Band minimum with Rashba spin–orbit coupling and a Zeeman term, in a hexagonal lattice with plane group p3

A spin-½ particle in the infinite plane has H = p² + 0.8 p₁σy − 0.8 p₂σx + 0.2 σz + V, where p₁ and p₂ are the components of −i∇ along ∇x and across it (on the side of ∇y), and

V = 0.4 C₁ + 0.2 C₂ + 0.2 C₃
C₁ = cos x + cos y + cos(x − y)
C₂ = sin(2x − y) − sin(x − 2y) − sin(x + y)
C₃ = sin 2x − sin 2y − sin(2x − 2y)

The coordinates are the phases bᵢ·r of the cell's reciprocal basis, so ∇² = ∂x² + ∂x∂y + ∂y², with energies in units of ħ²b₁²/2m. Reciprocal vectors G = (h, j) have integer entries, and |G|² = h² + hj + j². Bound its least energy E₁ over all Bloch vectors.

Bounds are rounded outwards (lower ones down, upper ones up), and squared distances are rounded up. Percentages come from the printed numbers.

Term by term V ≥ −(0.4×3 + 0.2×3 + 0.2×3) = −2.4, and subdividing the cell proves V ≥ v = −1.12. First bound E₀, the least energy of p² + V, whose eigenfunction is positive and so fully symmetric.

function | t = p² | mean square
f₁ = 1 | 0 | 1
f₂ = cos x + cos y + cos(x − y) | 1 | 3/2
f₃ = sin x − sin y − sin(x − y) | 1 | 3/2
f₄ = cos(2x − y) + cos(x − 2y) + cos(x + y) | 3 | 3/2
f₅ = sin(2x − y) − sin(x − 2y) − sin(x + y) | 3 | 3/2
f₆ = cos 2x + cos 2y + cos(2x − 2y) | 4 | 3/2
f₇ = sin 2x − sin 2y − sin(2x − 2y) | 4 | 3/2
f₈ = sin(3x − y) − sin(2x − 3y) − sin(x + 2y) | 7 | 3/2
f₉ = sin(3x − 2y) − sin(2x + y) − sin(x − 3y) | 7 | 3/2
f₁₀ = sin 3x − sin 3y − sin(3x − 3y) | 9 | 3/2

C₁f₁ = f₂
C₂f₁ = f₅
C₃f₁ = f₇
Vf₁ = 0.4 f₂ + 0.2 f₅ + 0.2 f₇
C₁f₂ = (3/2) f₁ + f₂ + f₄ + (1/2) f₆
C₂f₂ = (1/2) f₈ + (1/2) f₉
C₃f₂ = (1/2) f₃ + (1/2) f₈ − (1/2) f₉ + (1/2) f₁₀
Vf₂ = 0.6 f₁ + 0.4 f₂ + 0.1 f₃ + 0.4 f₄ + 0.2 f₆ + 0.2 f₈ + 0.1 f₁₀

Orthogonal to f₁ and f₂, p² + V ≥ t + v ≥ 1 − 1.12 = −0.12. So E = −0.218 is a lower bound if the Schur complement of p² + V − E on f₁ and f₂ is nonnegative. Each other function lowers that by at most the product of its couplings over t + v − E, which leaves [[a, b], [b, c]], with
a = 0.218 − 0.06/2.098 − 0.06/3.098 ≥ 0.17
c = 2.427 − 0.015/0.098 − 0.24/2.098 − 0.06/3.098 − 0.06/6.098 − 0.015/8.098 ≥ 2.1284
b = 0.6
As a > 0 and ac ≥ b², E₀ ≥ −0.218. From above, f₁ + u f₂ has energy (1.2 u + 2.1 u²)/(1 + 1.5 u²), and u = −0.26 gives E₀ ≤ −0.154. More functions give −0.1929 ≤ E₀ ≤ −0.1928.

Without V the least energy is min [p² − √(0.64 p² + 0.04)] = −0.2225, so E₁ ≥ −1.343. Multiplying the minimizing spinor plane wave by that eigenfunction gives E₁ ≤ E₀ − 0.2225 ≤ −0.415. Completing squares, H = (p₁ + 0.4σy)² + (p₂ − 0.4σx)² − 0.32 + 0.2σz + V. A gauge field, even a matrix one, can't bring the kinetic energy below that of the spinor's modulus, so this diamagnetic inequality gives E₁ ≥ E₀ − 0.32 − 0.2 ≥ −0.713. Or give a share s of p² to the spin terms and the rest to V, and add the two parts' least energies. These rows include the best of s = 0.1, 0.2, …, 0.9:

s | spin part ≥ | lattice part ≥ | E₁ ≥
0.4 | −0.425 | −0.269 | −0.694
0.6 | −0.305 | −0.343 | −0.648
0.8 | −0.250 | −0.500 | −0.750

V's symmetries, with the spin turned to match, leave 1/3 of the zone, a polygon with corners Γ = (0, 0), M′ = (1/2, −1/2), M = (0, 1/2), K′ = (2/3, −1/3) and K = (1/3, 1/3). Keep 146 spinor waves, and use H ≥ p² − 0.8 |p| − 1.32 on the rest, with |p| ≥ |G| − max |k|, in a Schur complement at energy 0.4, to get a lower matrix. Cut the domain into cells, and let μ be the lower matrix's least eigenvalue at k, which is at most the lowest band there. For any point c, μ − |k − c|² is concave in k, so its least value at the corners bounds the whole cell. With rounded entries, eight triangles give E₁ ≥ −0.525:

corners | μ there | c | squared distance to c | least difference
Γ, M, (1/6, 1/6) | −0.450, −0.465, −0.462 | (0, 0.27) | 0.073, 0.053, 0.022 | −0.523
Γ, (1/3, −1/6), (1/6, 1/6) | −0.450, −0.469, −0.462 | (0.2, −0.01) | 0.039, 0.022, 0.027 | −0.491
Γ, M′, (1/3, −1/6) | −0.450, −0.465, −0.469 | (0.27, −0.27) | 0.073, 0.053, 0.022 | −0.523
(1/6, 1/6), M, K | −0.462, −0.465, −0.451 | (0.14, 0.34) | 0.027, 0.023, 0.037 | −0.489
(1/6, 1/6), (1/3, −1/6), K | −0.462, −0.469, −0.451 | (0.33, 0.07) | 0.021, 0.056, 0.071 | −0.525
(1/3, −1/6), M′, K′ | −0.469, −0.465, −0.485 | (0.53, −0.33) | 0.034, 0.035, 0.019 | −0.504
(1/3, −1/6), (1/2, 0), K | −0.469, −0.465, −0.451 | (0.33, 0.07) | 0.056, 0.022, 0.071 | −0.525
(1/3, −1/6), K′, (1/2, 0) | −0.469, −0.485, −0.465 | (0.53, −0.21) | 0.033, 0.018, 0.039 | −0.504

Ritz's value at K′ gives E₁ ≤ −0.484015. The slack is the distance to the best upper bound, as a share of E₀ − E₁ ≈ 0.291. Now bisect the worst cell repeatedly, each half keeping its parent's bound if that is better. Here the corner values and distances aren't rounded.

method | E₁ ≥ | slack | time
diamagnetic | −0.713 | 79% | –
sharing, s = 0.6 | −0.648 | 56% | –
three triangles | −0.574 | 31% | 44 ms
eight triangles | −0.523 | 13% | 0.2 s
30 triangles | −0.4863 | 0.79% | 0.6 s
120 triangles | −0.484021 | 0.0021% | 3.7 s

So −0.484021 ≤ E₁ ≤ −0.484015. At Γ the band is at least −0.450, so the minimum isn't there. The spin terms gain between 1.30 and 1.31 times what they do without V. At other couplings:

spin–orbit terms times | E₀ − E₁ | without V | a near-best k
0.5 | [0.211, 0.212] | 0.200 | (0, 0)
1 | [0.291, 0.292] | 0.223 | (0.67, −0.33)
1.5 | [0.522, 0.523] | 0.388 | (0.67, −0.33)